The total spin of the ground state of a Heisenberg magnet on a graph of seven sites and eleven bonds

Site i has spin sᵢ and spin vector Sᵢ (ħ = 1). How large can the total spin of a ground state be, and how much does a larger spin cost?
  (a) H = S₁·S₂ + 2S₁·S₃ + 3S₁·S₄ + 3S₂·S₅ + 2S₃·S₄ + 3S₃·S₅ + 3S₃·S₆ + 3S₄·S₅ + 2S₄·S₆ + 3S₅·S₇ + S₆·S₇, with all spins 1
  (b) H = 3S₁·S₂ + S₁·S₃ + S₁·S₄ − S₂·S₅ + 3S₃·S₄ + 3S₃·S₅ + S₃·S₆ + 3S₄·S₅ + S₄·S₆ − S₅·S₇ + 3S₆·S₇, with spin 3/2 on sites 1, 2, 5, 6 and 7; 1/2 on sites 3 and 4
  (c) H = 2S₁·S₂ + S₁·S₃ + S₁·S₄ + 2S₂·S₅ + 4S₃·S₄ + 2S₃·S₅ + S₃·S₆ + 2S₄·S₅ + S₄·S₆ + 2S₅·S₇ + 2S₆·S₇, with all spins 1/2

Bounds are rounded outwards (lower ones down, upper ones up). Percentages come from the rounded numbers as printed.

(a) First take the state with
  S₂ + S₃ + S₄ + S₇ (spin 4) and S₁ + S₅ + S₆ (spin 3) coupled to spin 1 up, with scalar product −15 and ⟨S₁ᶻ⟩ = ⟨S₅ᶻ⟩ = ⟨S₆ᶻ⟩ = −1/2, ⟨S₂ᶻ⟩ = ⟨S₃ᶻ⟩ = ⟨S₄ᶻ⟩ = ⟨S₇ᶻ⟩ = 5/8
In a group of sites at its largest spin p, Sᵢ acts as sᵢ/p times the group's spin, and an inner bond gives sᵢsⱼ. The moments follow from a rule: if spins p and q are coupled to total spin S with Sᶻ = S, the first has the mean z component [S(S+1) + p(p+1) − q(q+1)]/(2S + 2). This gives ⟨H⟩ = −5/4 + 2·(−5/4) + 3·(−5/4) + 3·(−5/4) + 2 + 3·(−5/4) + 3·(−5/4) + 3·(−5/4) + 2·(−5/4) + 3·(−5/4) − 5/4 = −28.

If the spins of two groups of sites add up to p ≥ q, the scalar product of their spin vectors is at least −q(p + 1). Over all pairs of a group with total spin S, Σ Sᵢ·Sⱼ = [S(S+1) − Σ sᵢ(sᵢ+1)]/2. Two groups of sites whose spins add up to p and q have, at total spin S, a scalar product of at least [S(S+1) − p(p+1) − q(q+1)]/2. When a block's field μ equals one of its allowed values of S, S(S+1)/2 − μS is least there. A multiplet of spin 3 or more has a member with Σᵢ Sᵢᶻ ≥ 3. On it, write H as the sum of the left sides in
  S₁·S₂ − 2(S₁ + S₂)ᶻ ≥ (6 − 2·2)/2 − 4 = −3
  S₁·S₄ − (S₁ + S₄)ᶻ ≥ (2 − 2·2)/2 − 1 = −2
  S₃·S₆ − (S₃ + S₆)ᶻ ≥ −2
  S₆·S₇ − 2(S₆ + S₇)ᶻ ≥ −3
  (5/2)[S₅·(S₂ + S₇) − 2(S₂ + S₅ + S₇)ᶻ] ≥ (5/2)[(6 − 2 − 6)/2 − 4] = −25/2
  (1/2)S₅·(S₃ + S₄) ≥ −(1/2)·1·3 = −3/2
  (1/2)S₅·(S₂ + S₃ + S₄ + S₇) ≥ −(1/2)·1·5 = −5/2
  2[(S₁ + S₆)·(S₃ + S₄) − 2(S₁ + S₃ + S₄ + S₆)ᶻ] ≥ 2[(6 − 2·6)/2 − 4] = −14
  2[S₃·S₄ + S₃·S₅ + S₄·S₅ − (S₃ + S₄ + S₅)ᶻ] ≥ 2[(2 − 3·2)/2 − 1] = −6
  7Σᵢ Sᵢᶻ ≥ 21
The shared terms add up: −1·2 − 1 − 2·2 + 7 = 0 for S₁ᶻ; −1·2 − (5/2)·2 + 7 = 0 for S₂ᶻ, S₇ᶻ; 1 + 2 = 3 for S₁·S₄, S₃·S₆; −1 − 2·2 − 2 + 7 = 0 for S₄ᶻ, S₃ᶻ; −1 − 1·2 − 2·2 + 7 = 0 for S₆ᶻ; 5/2 + 1/2 = 3 for S₂·S₅, S₅·S₇; −(5/2)·2 − 2 + 7 = 0 for S₅ᶻ; 1/2 + 1/2 + 2 = 3 for S₃·S₅, S₄·S₅. So its energy is at least −51/2 = −25.5.

Every ground state therefore has spin at most 2, and reaching spin 3 costs at least −51/2 + 28 = 5/2 = 2.5. Numerically (uncertified) the two energies are −28.763 and −20.902, so that is 32% of the true cost.

(b) First take the state with
  S₅ and S₃ + S₄ (spin 1) coupled to spin 1/2 up, with scalar product −5/2 and ⟨S₃ᶻ⟩ = ⟨S₄ᶻ⟩ = −1/6, ⟨S₅ᶻ⟩ = 5/6
  the singlets S₁·S₂ = S₆·S₇ = −15/4
A bond between separate factors of the state gives ⟨Sᵢᶻ⟩⟨Sⱼᶻ⟩. This gives ⟨H⟩ = 3·(−15/4) + 3·(1/4) + 3·(−5/4) + 3·(−5/4) + 3·(−15/4) = −117/4 = −29.25.

A multiplet of spin 7/2 or more has a member with Σᵢ Sᵢᶻ ≥ 7/2. On it, write H as the sum of the left sides in
  −S₂·S₅ ≥ −9/4
  −S₅·S₇ ≥ −9/4
  (3/2)[S₁·S₂ − (S₁ + S₂)ᶻ] ≥ (3/2)[(2 − 2·(15/4))/2 − 1] = −45/8
  (3/2)[S₁·S₂ − 2(S₁ + S₂)ᶻ] ≥ (3/2)[(6 − 2·(15/4))/2 − 4] = −57/8
  (3/2)[S₆·S₇ − (S₆ + S₇)ᶻ] ≥ −45/8
  (3/2)[S₆·S₇ − 2(S₆ + S₇)ᶻ] ≥ −57/8
  (S₁ + S₆)·(S₃ + S₄) ≥ −1·4 = −4
  3[S₃·S₄ + S₃·S₅ + S₄·S₅ − (3/2)(S₃ + S₄ + S₅)ᶻ] ≥ 3[(15/4 − 2·(3/4) − 15/4)/2 − 9/4] = −9
  (9/2)Σᵢ Sᵢᶻ ≥ 63/4
Here 3/2 + 3/2 = 3 for S₁·S₂, S₆·S₇; −3/2 − (3/2)·2 + 9/2 = 0 for S₁ᶻ, S₂ᶻ, S₆ᶻ, S₇ᶻ; −3·(3/2) + 9/2 = 0 for S₃ᶻ, S₄ᶻ, S₅ᶻ. So its energy is at least −109/4 = −27.25.

Every ground state therefore has spin at most 5/2, and reaching spin 7/2 costs at least −109/4 + 117/4 = 2. Numerically the two energies are −29.674 and −21.430, so that is 24% of the true cost.

(c) First take a − b + c, where a = (1,2)(3,4)(5,7), b = (2,5)(3,4)(6,7), c = (1,2)(3,4)(6,7) are products of singlets (↑↓ − ↓↑)/√2, with the free spin up. Between two of them, Sᵢ·Sⱼ is −3/4 or 3/4 times the overlap if their bonds link i to j in an odd or even number of steps, and otherwise 0. So
  ⟨a|H|a⟩ = (3/4)(−2 − 4 − 2) = −6
  ⟨a|b⟩ = −1/4, ⟨a|H|b⟩ = (−3/16)(−2 − 2 − 4 − 2 − 2) = 9/4
  ⟨a|c⟩ = 1/2, ⟨a|H|c⟩ = (3/8)(−2 − 4 − 2 − 2) = −15/4
  ⟨b|H|b⟩ = (3/4)(−2 − 4 − 2) = −6
  ⟨b|c⟩ = −1/2, ⟨b|H|c⟩ = (−3/8)(−2 − 2 − 4 − 2) = 15/4
  ⟨c|H|c⟩ = (3/4)(−2 − 4 − 2) = −6
and ⟨H⟩ = [−6 − 2·(9/4) + 2·(−15/4) − 6 − 2·(15/4) − 6]/[1 − 2·(−1/4) + 2·(1/2) + 1 − 2·(−1/2) + 1] = −75/11 ≤ −6.8181.

A multiplet of spin 3/2 or more has a member with Σᵢ Sᵢᶻ ≥ 3/2. On it, write H as the sum of the left sides in
  2[S₁·S₂ − (S₁ + S₂)ᶻ] ≥ 2[(2 − 2·(3/4))/2 − 1] = −3/2
  (3/2)[S₂·S₅ − (S₂ + S₅)ᶻ] ≥ (3/2)[(2 − 2·(3/4))/2 − 1] = −9/8
  (3/2)[S₅·S₇ − (S₅ + S₇)ᶻ] ≥ −9/8
  2[S₆·S₇ − (S₆ + S₇)ᶻ] ≥ −3/2
  (1/2)S₅·(S₂ + S₇) ≥ −(1/2)·(1/2)·2 = −1/2
  S₁·S₃ + S₁·S₄ + S₃·S₄ − (3/2)(S₁ + S₃ + S₄)ᶻ ≥ (15/4 − 3·(3/4))/2 − 9/4 = −3/2
  (5/3)[S₃·S₄ + S₃·S₅ + S₄·S₅] ≥ (5/3)(3/4 − 3·(3/4))/2 = −5/4
  (1/3)[S₃·S₄ + S₃·S₅ + S₄·S₅ − (3/2)(S₃ + S₄ + S₅)ᶻ] ≥ (1/3)[(15/4 − 3·(3/4))/2 − 9/4] = −1/2
  S₃·S₄ + S₃·S₆ + S₄·S₆ − (3/2)(S₃ + S₄ + S₆)ᶻ ≥ −3/2
  (7/2)Σᵢ Sᵢᶻ ≥ 21/4
Here −2 − 1·(3/2) + 7/2 = 0 for S₁ᶻ, S₆ᶻ; −2 − 3/2 + 7/2 = 0 for S₂ᶻ; 3/2 + 1/2 = 2 for S₂·S₅, S₅·S₇; −3/2 − 3/2 − (1/3)·(3/2) + 7/2 = 0 for S₅ᶻ; −3/2 − 2 + 7/2 = 0 for S₇ᶻ; 1 + 5/3 + 1/3 + 1 = 4 for S₃·S₄; −1·(3/2) − (1/3)·(3/2) − 1·(3/2) + 7/2 = 0 for S₃ᶻ, S₄ᶻ; 5/3 + 1/3 = 2 for S₃·S₅, S₄·S₅. So its energy is at least −21/4 = −5.25.

Every ground state therefore has spin 1/2, and reaching spin 3/2 costs at least −21/4 + 75/11 = 69/44 ≥ 1.5681. Numerically the two energies are −6.856 and −4.618, so that is 70% of the true cost.